Bounds on the magnetization curve of the mixed-spin (1, 1/2) Heisenberg antiferromagnet on the two-sublattice square-octagon lattice, J = (1/2, 1)

Spins 1 (A sites) and 1/2 (B sites) sit on the infinite square-octagon lattice (4.8²). Its 2D cell has eight sites (A1 to A4, B1 to B4), and B3(0,−1) is B3 shifted by (0,−1) cells. Each cell's twelve bonds form two symmetry classes:
class 1, J₁ = 1/2: A1–B3, A1–B4, A2–B1, A2–B2, A3–B1, A3–B2, A4–B3, A4–B4 (making squares)
class 2, J₂ = 1: A1–B1, A2–B3(0,−1), A3–B4(−1,0), A4–B2(1,1) (making dimers)
H = Σ J Sᵢ·Sⱼ − h Σ Sᶻᵢ counts each bond once, with ħ = 1. Bound the ground-state energy per site e at every h ≥ 0, and the field h* at which all spins become polarized.

Decimal bounds and ranges are rounded outwards (lower ends down, upper ends up). Gaps come from the rounded bounds.

Let c₁, c₂ be the mean of ⟨S·S⟩ over each class, and m that of ⟨Sᶻ⟩, which by site letter is m = (1/2)m(A) + (1/2)m(B). Then e = (1/2)c₁ + (1/2)c₂ − hm. A piece with total spin T has Tᶻ ≤ T, so any rising line under its levels, plotted against T, is an operator inequality in Tᶻ. Averaged over the piece's symmetry copies, it holds for these means in any state. S₁, S₂, … are a piece's spins as listed, and a sum of spins shares its letter with its quantum number.

The bond B3–A1 has levels −1, 1/2 at T = 1/2, 3/2, so c₁ ≥ max[−1, (3/2)m(A) + (3/2)m(B) − 7/4].
The bond B1–A1 likewise gives c₂ ≥ max[−1, (3/2)m(A) + (3/2)m(B) − 7/4].
(a) On the three-arm star {B1, A1, A2, A3}, K = S₂+S₃+S₄ and T = S₁+K give S₁·K = (1/2)T(T+1) − (1/2)K(K+1) − 3/8. Its lowest level for each T is −1, −3/2, −2, 3/2 at T = 1/2, 3/2, 5/2, 7/2, and Tᶻ averages to 3m(A) + m(B). So
  2c₁ + c₂ ≥ max[−2, (21/2)m(A) + (7/2)m(B) − 43/4].
(b) On the square {B3, B4, A1, A4} (opposite corners first), K = S₁+S₂, L = S₃+S₄ and T = K+L give K·L = (1/2)T(T+1) − (1/2)L(L+1) − (1/2)K(K+1). Its lowest level for each T is −2, −3, −1, 2 at T = 0, 1, 2, 3, and Tᶻ averages to 2m(A) + 2m(B). So
  4c₁ ≥ max[−3, 4m(A) + 4m(B) − 5, 6m(A) + 6m(B) − 7].

Minimizing e under these, with c₁ ≤ 1/2, c₂ ≤ 1/2, |m(A)| ≤ 1 and |m(B)| ≤ 1/2, gives a broken line:
h | optimal c₁, c₂ | optimal m(A), m(B) | e ≥
0 to 3/4 | −1/2, −1 | 0, 1/2 | −3/4 − (1/4)h
3/4 to 5/2 | −17/28, −11/14 | 1/7, 1/2 | −39/56 − (9/28)h
5/2 to 3 | −1/4, −1/4 | 1/2, 1/2 | −1/4 − (1/2)h
above 3 | 1/2, 1/2 | 1, 1/2 | 1/2 − (3/4)h
As e is concave in h, and its slope is at least −3/4, only the corners need proof, each by a positive combination of the inequalities:
  h = 0: e = (1/4)c₂ + (1/4)(2c₁ + c₂) ≥ −1/4 − 1/2 = −3/4
  h = 3/4: e = (1/8)(2c₂ − 3m(A) − 3m(B)) + (1/4)(2c₁ + c₂) ≥ −7/16 − 1/2 = −15/16
  h = 5/2: e = (1/4)(2c₂ − 3m(A) − 3m(B)) + (1/2)(c₁ − m(A) − m(B)) ≥ −7/8 − 5/8 = −3/2
  h = 3: e = (1/4)(2c₁ − 3m(A) − 3m(B)) + (1/4)(2c₂ − 3m(A) − 3m(B)) ≥ −7/8 − 7/8 = −7/4

Trial states give upper bounds. In the cone state the spins have azimuth 0° at A1, 0° at A2, 0° at A3, 0° at A4, 180° at B1, 180° at B2, 180° at B3, 180° at B4 in every cell, and one polar angle θ. So e ≤ −(1/2) sin²θ + (1/2) cos²θ − (3/4)h cos θ, which is least at cos θ = (3/8)h, up to 1.
State 1 has A1, A2, A3 and A4 down and the rest up: c₁ = −1/2, c₂ = −1/2 and m = −1/4, so e ≤ −1/2 + (1/4)h.
State 2 has B1, B2, B3 and B4 down and the rest up: c₁ = −1/2, c₂ = −1/2 and m = 1/4, so e ≤ −1/2 − (1/4)h.
State 3 has all spins up: c₁ = 1/2, c₂ = 1/2 and m = 3/4, so e ≤ 1/2 − (3/4)h.

The pieces are added one at a time below. Gaps are relative to 0.500, the size of the trial energy at h = 0. The last column is what the inequalities allow once e is at most the trial energy, before that is rounded.
h | e ≥ from bonds | with (a) | with (b) | e ≤ | gap | m over its saturated value
0 | −1.000 | −0.750 | −0.750 | −0.500 (state 1) | 50% | ≤ 0.54
0.5 | −1.125 | −0.875 | −0.875 | −0.625 (state 2) | 50% | ≤ 0.59
1 | −1.250 | −1.028 | −1.018 | −0.750 (state 2) | 54% | ≤ 0.67
1.5 | −1.375 | −1.209 | −1.179 | −0.875 (state 2) | 61% | 0.11 to 0.78
2 | −1.500 | −1.389 | −1.340 | −1.062 (cone) | 56% | 0.20 to 0.92
2.5 | −1.625 | −1.570 | −1.500 | −1.378 (cone) | 24% | 0.33 to 0.99

Above h = 3 the lower bound equals the polarized state's energy, so h* ≤ 3. The cone is lower than that state up to h = 8/3. Small tilts εu, with u = −1, −1, −1, −1, 2, 2, 2, 2 on A1, A2, A3, A4, B1, B2, B3, B4, do better. As Σ(uᵢ − uⱼ)² is 72 and 36 by class, they change a cell's energy by ε²/2 times hΣSᵢuᵢ² − ΣJSᵢSⱼ(uᵢ − uⱼ)² = 12h − 36, which is negative for h < 3. So h* = 3 exactly.